Temple's bound for H₅⁴⁺ as a trigonal umbrella

Nucleus 1 (charge 1) is at (0,0,0); nuclei 2–4 (charge 1) are at height z = −1, 1.2 from the z axis, at azimuths 0°, 120° and 240°; nucleus 5 (charge 1) is at (0,0,2). They are held fixed. An electron in ℝ³, at distances r₁, …, r₅ from them, has H = −½Δ − 1/r₁ − … − 1/r₅ in atomic units. We enclose its ground energy E from a trial function's mean ⟨H⟩ and variance σ².

Bounds are rounded outwards (lower ones down, upper ones up), and gaps come from the printed numbers. Each basis's ⟨H⟩ and Eckart's numerator are rounded up, and ρ and Eckart's denominator down.

The point group C₃v makes the sites within {2–4} equivalent. The distances, which the sums use unrounded, are
site | to 1 | to 2 | to 3 | to 4 | to 5 | others' charge/distance, summed | ⟨H⟩ in its 1s orbital
1 | 0 | 1.56 | 1.56 | 1.56 | 2 | 2.42 | −2.68
2 | 1.56 | 0 | 2.08 | 2.08 | 3.23 | 1.91 | −2.29
5 | 2 | 3.23 | 3.23 | 3.23 | 0 | 1.43 | −1.89

The ground state has no node, so the group leaves it unchanged, and all trial functions below are invariant too. If ρ is at most the next level of that symmetry, then ⟨(H−E)(H−ρ)⟩ ≥ 0, so E ≥ ⟨H⟩ − σ²/(ρ − ⟨H⟩) once ⟨H⟩ < ρ. Birman–Schwinger with N Sturmian shells on each of the 5 sites and a bounded tail certifies these floors under the first three such levels:
N | lowest | second | third | time
2 | −3.27 | −2.76 | −2.55 | 20 ms
4 | −2.96 | −2.11 | −1.71 | 20 ms
6 | −2.94 | −2.07 | −1.62 | 30 ms
8 | −2.94 | −2.06 | −1.61 | 70 ms
12 | −2.93 | −2.05 | −1.60 | 0.5 s
16 | −2.929 | −2.048 | −1.596 | 3.3 s
So take ρ = −2.05.

As a first trial function u, add up
e^(−0.15r₁²) + 10e^(−0.8r₁²) + 4e^(−5r₁²);
4e^(−0.8rᵢ²) + 2e^(−5rᵢ²) for i = 2–4;
e^(−0.8r₅²) + e^(−5r₅²).
With T = −½Δ and V = T − H, normalized u has ⟨T⟩ = 0.758, ⟨V⟩ = 3.651, ‖Tu‖² = 1.612, 2⟨Tu,Vu⟩ = 7.757 and ⟨V²⟩ = 14.988. So ⟨H⟩ is in [−2.893, −2.892] and σ² = ‖Hu‖² − ⟨H⟩² ≈ 1.612 − 7.757 + 14.988 − 8.367, from unrounded integrals, is at most 0.476, which gives E ≥ −2.893 − 0.476/0.842 ≥ −3.46.

Now give each site Gaussians with exponents 0.04×2.5ʲ, j = 0–31 for s, 1–10 for p, 1–6 for d and 2–4 for f, and keep their combinations of that symmetry; the interval integrals take 5.4 s. Temple uses the Ritz vector, and Lehmann's bound is Temple's maximized over the basis, which grows in j or in angular momentum, whichever gives the smaller σ². The split is the percentage of σ² within 0.1 of a site, from 0.1 to 1, and beyond 1 (uncertified).
basis | size | ⟨H⟩ | σ² ≤ | split | Temple | Lehmann | its gap/(−E)
s, j≤3 | 12 | −2.854 | 0.717 | 39/52/9 | −3.75 | −3.64 | 27%
s, j≤6 | 21 | −2.901 | 0.397 | 72/22/6 | −3.37 | −3.30 | 14%
s, j≤10 | 33 | −2.903 | 0.138 | 45/37/18 | −3.07 | −3.03 | 4.3%
sp, j≤10 | 73 | −2.9269 | 0.0639 | 92/6/2 | −3.000 | −2.997 | 2.4%
sp, j≤15 | 88 | −2.9269 | 0.0114 | 56/31/13 | −2.940 | −2.939 | 0.41%
sp, j≤20 | 103 | −2.92697 | 0.00571 | 14/61/25 | −2.9335 | −2.9321 | 0.18%
spd, j≤20 | 133 | −2.927710 | 0.000724 | 87/10/3 | −2.92854 | −2.92851 | 0.027%
spd, j≤25 | 148 | −2.927710 | 0.000175 | 45/40/15 | −2.92791 | −2.92788 | 0.0058%
spdf, j≤25 | 172 | −2.9277148 | 9.70×10⁻⁵ | 71/22/7 | −2.927826 | −2.927814 | 0.0034%
spdf, j≤31 | 190 | −2.9277148 | 3.75×10⁻⁵ | 24/57/19 | −2.927758 | −2.927748 | 0.0011%
In the last row Temple's bound is 3.75×10⁻⁵/0.878 ≈ 4.3×10⁻⁵ under ⟨H⟩, and beats the Sturmian floor −2.929.

Raising the top exponent from 381 to 37253 divides σ² by 5.6 and lifts Temple's bound by 0.060, while the unrounded ⟨H⟩ moves by 6×10⁻⁶. A missing cusp costs variance in proportion to (charge × ψ)² at the site. The best ψ has |ψ| = 0.61 at {1}, |ψ| = 0.31 at {2–4} and |ψ| = 0.070 at {5}, which, counting every site, predicts shares of 56%, 43% and 1%; within 0.1 of the sites, the row sp, j≤10 has 56%, 43% and 1% (rounded to total 100%).

Leaving out some of the 190 functions moves the two unrounded bounds as follows:
left out | ⟨H⟩ rises by | Lehmann falls by
j>10 | 5.8×10⁻⁶ | 0.065
exponents up to 0.1 | 2.6×10⁻⁷ | 1.9×10⁻⁶
p | 0.0011 | 0.0096
d | 0.00042 | 0.0025
f | 4.1×10⁻⁶ | 5.7×10⁻⁵
those on {1} | 0.020 | 0.057
those on {2–4} | 0.027 | 0.025
those on {5} | 0.00043 | 0.00025

With ρ = −2.76 from N = 2, Temple's last gap would be 0.00022 in place of 4.3×10⁻⁵. Lehmann's method with two levels under ρ = −1.6 gives E ≥ −2.927737. Its floor for the second level of this symmetry, with the second Ritz value, puts that level in [−2.046618, −2.046574], which is [0.881096, 0.881163] above E. By Eckart's inequality, at most (⟨H⟩ − E)/(ρ − E) ≤ 2.3×10⁻⁵/0.877 ≤ 2.7×10⁻⁵ of the last Ritz vector's squared norm lies outside the true state. Altogether −2.927737 ≤ E ≤ −2.9277148.